The order of the low levels of two electrons on charges 1, 1/2 and 1/2 (equilateral triangle, R = 4 bohr)

Two electrons move in the continuum around fixed point charges: X(1), X(2) and X(3) form an equilateral triangle of side R, where R = 4. In atomic units Ĥ = h₁ + h₂ + 1/r₁₂, with h = −∇²/2 − 1/r_X(1) − (1/2)/r_X(2) − (1/2)/r_X(3). Energies omit the Coulomb energy among the centres, (1/4)/4 + 2·(1/2)/4 = 0.3125. The point group is C2v, with X(1) at (0, 0, 1.73), X(2) at (0, 2.00, −1.73) and X(3) at (0, −2.00, −1.73). Levels are numbered 1¹A₁, 2¹A₁, … in each sector. How much of their order can be proved?

Bounds are rounded outwards (lower ones down, upper ones up). Gaps come from the printed numbers.

The states of h below −0.099 are counted by the eigenvalues above 1 of its Birman–Schwinger kernel. Expanding that in 1518 Sturmians, with a bound on the rest, shows that eigenvalue number 30 is at most 0.963, so there are only 29: 12×a₁ + 7×b₂ + 7×b₁ + 3×a₂. Gaussian orbitals |i⟩ approximate those, and 4×a₁ + b₂ + 2×b₁ + a₂ more allow for correlation. Bounds on their residuals prove h ≥ Σ eᵢ|i⟩⟨i| − 0.099(1 − P), where P projects on all 37. These are the main ones used below, with their radius about the centre of charge, their mean inverse distance from each kind of centre (which shows where they sit) and their e:

orbital | √⟨r²⟩ | ⟨1/r_X(1)⟩ | ⟨1/r_X(2)⟩ | e
1a₁ | 2.30 | 0.96 | 0.27 | −0.7589
2a₁ | 3.21 | 0.36 | 0.44 | −0.4901
1b₂ | 3.68 | 0.28 | 0.40 | −0.4066
1b₁ | 4.12 | 0.30 | 0.24 | −0.3352

Without repulsion a configuration has its bare energy, the sum of its e. A state with an electron outside P is only known to lie above −0.7589 − 0.099 = −0.8579, a ceiling on every bound from these orbitals. Bazley's projection restores part of the repulsion: by Cauchy–Schwarz, 1/r₁₂ is at least the operator that is (Q r₁₂ Q)⁻¹ on a set Q of configurations and 0 elsewhere, so that replacement lowers every level. Here Q holds all 1369 products, and the true Ĥ in the same space gives upper bounds (21 s). Each gap is relative to the level's distance below the one-electron ion at −0.759.

level | leading configuration (uncertified) | its bare energy | lower | upper | gap
1¹A₁ | (1a₁)² 59% | −0.7589 − 0.7589 = −1.5178 | −1.087 | −1.075 | 3.8%
1³A₁ | 1a₁ 2a₁ 93% | −0.7589 − 0.4901 = −1.2490 | −1.010 | −1.006 | 1.6%
1³B₂ | 1a₁ 1b₂ 90% | −0.7589 − 0.4066 = −1.1655 | −0.937 | −0.931 | 3.5%
2¹A₁ | 1a₁ 2a₁ 42% | −0.7589 − 0.4901 = −1.2490 | −0.928 | −0.913 | 9.7%
1¹B₂ | 1a₁ 1b₂ 80% | −0.7589 − 0.4066 = −1.1655 | −0.922 | −0.915 | 4.5%
1³B₁ | 1a₁ 1b₁ 72% | −0.7589 − 0.3352 = −1.0941 | −0.874 | −0.871 | 2.7%
1¹B₁ | 1a₁ 1b₁ 57% | −0.7589 − 0.3352 = −1.0941 | −0.865 | −0.862 | 2.9%

The same calculation puts every other level at −0.858 or above, so exactly 4·1 + 3·3 = 13 states lie lower, counting each level's spin and spatial degeneracy. The proved order is 1¹A₁ < 1³A₁ < 1³B₂ < {2¹A₁, 1¹B₂} < 1³B₁ < 1¹B₁, with overlapping enclosures in braces.

Separate Temple–Lehmann bounds with correlated Gaussians narrow 1¹A₁ to [−1.07778251, −1.07777428], 1³A₁ to [−1.00672806, −1.00672048], 1³B₂ to [−0.9327001, −0.9326742] and 2¹A₁ to [−0.91676, −0.91659].

Where one configuration makes up at least half of both a triplet and a singlet of the same symmetry, the best of these enclosures test Hund's rule. The means are those of the pure configuration in each spin:

configuration | levels | ⟨r₁₂⟩ | ⟨1/r₁₂⟩ | singlet − triplet | lower level
1a₁ 1b₂ | 1³B₂, 1¹B₂ | 4.46, 4.12 | 0.257, 0.302 | [0.0106742, 0.0177001] | triplet
1a₁ 1b₁ | 1³B₁, 1¹B₁ | 4.45, 4.08 | 0.265, 0.316 | [0.006, 0.012] | triplet